Three strictly correlated electrons in a dot of 10 squares

In the continuous plane, the density ρ is constant on unit squares, listed with their lowest corners: A (0,0) 0.1, B (1,0) 0.45, C (2,0) 0.35, D (0,1) 0.1, E (1,1) 0.35, F (1,2) 0.3, G (2,2) 0.5, H (3,2) 0.15, J (1,3) 0.2, K (2,3) 0.5. Pairs at distance d repel with w = 1/d. V is the least mean repulsion of any plan, a joint distribution of the 3 positions with density ρ.

Bounds on V are rounded outwards (lower ones down, upper ones up). Gaps come from the printed numbers.

With ∫rρ = (5.95, 5.95) and ∫r²ρ = 29.50, the mean d² of a pair is at most (29.50 − 70.81/3) ≈ 5.90, which would need a fixed centre of mass. As w is falling and convex in d², V ≥ 1.235.

A plan on cell centres becomes a continuous one, with the same distances, when all particles slide together across their cells. This one gives V ≤ 1.550:
probability | cells | d² | repulsion, rounded
0.1 | AEG | 2, 8, 2 | 0.7071 + 0.3536 + 0.7071 = 1.7678
0.1 | BFH | 4, 8, 4 | 0.5000 + 0.3536 + 0.5000 = 1.3536
0.1 | BFK | 4, 10, 2 | 0.5000 + 0.3162 + 0.7071 = 1.5233
0.2 | BGJ | 5, 9, 2 | 0.4472 + 0.3333 + 0.7071 = 1.4876
0.05 | BGK | 5, 10, 1 | 0.4472 + 0.3162 + 1.0000 = 1.7634
0.1 | CDG | 5, 4, 5 | 0.4472 + 0.5000 + 0.4472 = 1.3944
0.15 | CEK | 2, 9, 5 | 0.7071 + 0.3333 + 0.4472 = 1.4876
0.1 | CFK | 5, 9, 2 | 0.4472 + 0.3333 + 0.7071 = 1.4876
0.05 | EGK | 2, 5, 1 | 0.7071 + 0.4472 + 1.0000 = 2.1543
0.05 | EHK | 5, 5, 2 | 0.4472 + 0.4472 + 0.7071 = 1.6015

For a lower bound, take any plan and round each coordinate up or down at random, independently and without bias, to a mesh of spacing h. That adds a variance of h²/6 on average, so if w″ ≤ κ the repulsion rises by at most κh²/6 for each pair and axis, or κh² in all. Lowering 1/d to (3c² − d²)/(2c³) for d < c makes κ = 2/c³. Whatever the plan, each cell's weight goes equally to its corners, giving node occupations m. So for any potential u on the nodes, the rounded plan costs at least the mesh bound, Σmu + min(repulsion − Σu), minimized over all their configurations. For h = 1 and c = 2.3, with an optimal u rounded:
y = 0, x = 0, 1, 2, 3: m = 0.025, 0.1375, 0.2, 0.0875; u = 0, 0.132, 0.19, 0.114
y = 1, x = 0, 1, 2, 3: m = 0.05, 0.25, 0.2875, 0.0875; u = 0.115, 0.34, 0.428, 0.318
y = 2, x = 0, 1, 2, 3, 4: m = 0.025, 0.1875, 0.2875, 0.1625, 0.0375; u = 0.169, 0.407, 0.542, 0.407, 0.169
y = 3, x = 1, 2, 3, 4: m = 0.125, 0.375, 0.2875, 0.0375; u = 0.318, 0.428, 0.34, 0.115
y = 4, x = 1, 2, 3: m = 0.05, 0.175, 0.125; u = 0.114, 0.19, 0.132
Rounded down, Σmu is 0.9743 and the minimum is 0.2715, with particles at (1, 1), (2, 2) and (3, 3).

Finer meshes, with upper bounds from sliding plans across cells of side h (the best of which stands for V in gap/V), give
h | nodes | c | mesh bound | κh², rounded up | V ≥ | V ≤ | gap/V | time
1 | 20 | 2.3 | 1.245 | 0.165 | 1.080 | 1.550 | 34% | 0.03 s
1/2 | 59 | 2 | 1.325 | 0.063 | 1.262 | 1.409 | 11% | 0.06 s
1/3 | 118 | 1.9 | 1.346 | 0.033 | 1.313 | 1.393 | 5.8% | 0.3 s
1/4 | 197 | 1.9 | 1.349 | 0.019 | 1.330 | 1.387 | 4.1% | 0.8 s
1/6 | 415 | 1.8 | 1.3627 | 0.0096 | 1.3531 | 1.3832 | 2.2% | 10 s

Averages over the finest plan (uncertified):
one electron in | the others' centre | nearest neighbour
A, around (0.5, 0.5) | (2.2, 2.4) | 2.1
B, around (1.5, 0.5) | (2.2, 2.9) | 2.1
C, around (2.5, 0.5) | (1.7, 2.4) | 2.0
D, around (0.5, 1.5) | (2.4, 1.8) | 2.1
E, around (1.5, 1.5) | (2.3, 2.1) | 1.9
F, around (1.5, 2.5) | (2.4, 1.8) | 1.8
G, around (2.5, 2.5) | (1.6, 1.8) | 1.8
H, around (3.5, 2.5) | (1.6, 1.9) | 1.9
J, around (1.5, 3.5) | (2.2, 1.6) | 1.8
K, around (2.5, 3.5) | (1.7, 1.2) | 1.8